One electron on the bare nuclei of oxirane

The 7 nuclei of C₂H₄O are fixed by this idealized Z-matrix, in bohr and degrees:
C1
C2 C1 2.84
O3 C2 2.71 C1 58.5
H4 C1 2.05 C2 118.5 O3 −106
H5 C1 2.05 C2 118.5 O3 106
H6 C2 2.05 C1 118.5 O3 −106
H7 C2 2.05 C1 118.5 O3 106
One nonrelativistic electron in ℝ³ has H = −½Δ − Σ Zᵢ/rᵢ in atomic units. We enclose the deepest levels of this ion, C₂H₄O²³⁺.

Bounds are rounded outwards (lower ones down, upper ones up). Percentages come from the printed numbers.

Near a nucleus Z, the other 6 attract by Φ + U₁ + U₂ + …, where the multipole Uₗ has the angular mean square (Mₗrˡ)²/(2l+1), so M₁ is the field. Its 1s level should be near e = −Z²/2 − Φ. Distances are shown rounded, but all sums use them unrounded.
C1: Φ = 6/2.84 + 8/2.71 + 2×1/2.05 + 2×1/4.22 ≈ 6.509, so e ≈ −24.509. The fields, 1.1 from O3, 0.74 from C2, 0.24 from H4, 0.24 from H5 and 2 more, combine to M₁ = 1.43; M₂ = 0.425 and M₃ = 0.228.
C2: Φ = 6/2.84 + 8/2.71 + 2×1/4.22 + 2×1/2.05 ≈ 6.514, so e ≈ −24.514. The fields, 1.1 from O3, 0.74 from C1, 0.24 from H6, 0.24 from H7 and 2 more, combine to M₁ = 1.43; M₂ = 0.425 and M₃ = 0.229.
O3: Φ = 2×6/2.71 + 4×1/4.08 ≈ 5.405, so e ≈ −37.405. The fields, 0.82 from C2, 0.81 from C1, 0.060 from H6, 0.060 from H7 and 2 more, combine to M₁ = 1.56; M₂ = 0.397 and M₃ = 0.118.

Cutting space into disjoint balls and their exterior, with Neumann conditions, lowers every level. For a nucleus alone in a ball of radius d, the slopes of hydrogen's regular s and p solutions at Zd give floors, in units of Z²: O (d = 1.1) has its first two levels above −0.501×64 and −0.151×64; C (d = 0.9) has its first two levels above −0.504×36 and −0.183×36; H (d = 0.6) has no level under −2.557. In O3's ball the others attract by at most Σ Z/(distance − 1.1) ≈ 2×6/1.61 + 4×1/2.98, which rounds up to 8.8. The exterior's potential is harmonic, so it is lowest on some ball's surface. For each ball, here are that attraction, the floors under its first two levels, and the floor under the potential on its surface.
ball | others | first | second | surface
C1, C2 | 9.9 | −28.1 | −16.5 | −16.6
O3 | 8.8 | −40.9 | −18.5 | −16.1
H4 (the worst H) | 8.9 | −11.5 | – | −10.6
So at most 3 levels lie under ρ = −18.5, set by O3's second level, and the ground energy is at least −40.9, against −288 for the united atom.

With that count, Temple's lower bound lies about σ²/(−18.5 − e) under the energy of a trial function with variance σ². A plain 1s has σ² ≈ M₁²/Z² + 9M₂²/2Z⁴ + 45M₃²/Z⁶. The factor 1 + Σ Uₗ(1/(lZ²) + r/((l+1)Z)), over l ≤ L, cancels those multipoles and gains about 9M₁²/4Z⁴ + 15M₂²/2Z⁶ + 525M₃²/8Z⁸.
C1: σ² ≈ 1.43²/36 + 0.425²/288 + 0.228²/1037 ≈ 0.057, and with every remainder bounded it is at most 0.058, costing 0.058/6.01 = 0.0097. Polarizing gains 0.0036 + 2.9×10⁻⁵ + 2.0×10⁻⁶, and leaves σ² ≤ 0.0012, 0.00021, 0.00014 for L = 1, 2, 3.
C2: σ² ≈ 1.43²/36 + 0.425²/288 + 0.229²/1037 ≈ 0.057, and with every remainder bounded it is at most 0.059, costing 0.059/6.01 = 0.0098. Polarizing gains 0.0036 + 2.9×10⁻⁵ + 2.0×10⁻⁶, and leaves σ² ≤ 0.0012, 0.00021, 0.00014 for L = 1, 2, 3.
O3: σ² ≈ 1.56²/64 + 0.397²/910 + 0.118²/5825 ≈ 0.038, and with every remainder bounded it is at most 0.039, costing 0.039/18.9 = 0.0021. Polarizing gains 0.0013 + 4.5×10⁻⁶ + 5.4×10⁻⁸, and leaves σ² ≤ 0.00025, 1.7×10⁻⁵, 1.4×10⁻⁵ for L = 1, 2, 3.

Lehmann's method treats the 3 functions together: if (H−λ)(H−ρ) is negative on the span of m of them, m levels lie between λ and ρ. Terms between sites are bounded by Cauchy–Schwarz. This and Ritz's upper bounds take 0.3 s of interval arithmetic. The table has each level's enclosure without polarization, its widths before rounding as L grows, and the best enclosure.
level | near | L=0 | widths at L=1, 2, 3 | best | width/Φ
1 | O3 | [−37.4075, −37.4054] | 1×10⁻⁵, 8×10⁻⁷, 6×10⁻⁷ | [−37.4067890, −37.4067882] | 1×10⁻⁵%
2 | C2 | [−24.5239, −24.5140] | 0.0003, 0.0001, 0.0001 | [−24.5178, −24.5176] | 0.003%
3 | C1 | [−24.5191, −24.5094] | 0.0003, 0.0001, 0.0001 | [−24.5131, −24.5129] | 0.003%

Only the rounding of the Z-matrix makes Φ differ within {C1, C2}, which symmetry would make equivalent. To more digits C2's e is in [−24.5140398, −24.5140397], so level 2 lies between 0.00356 and 0.00377 below it. The balls' −40.9 was 9.3% too low.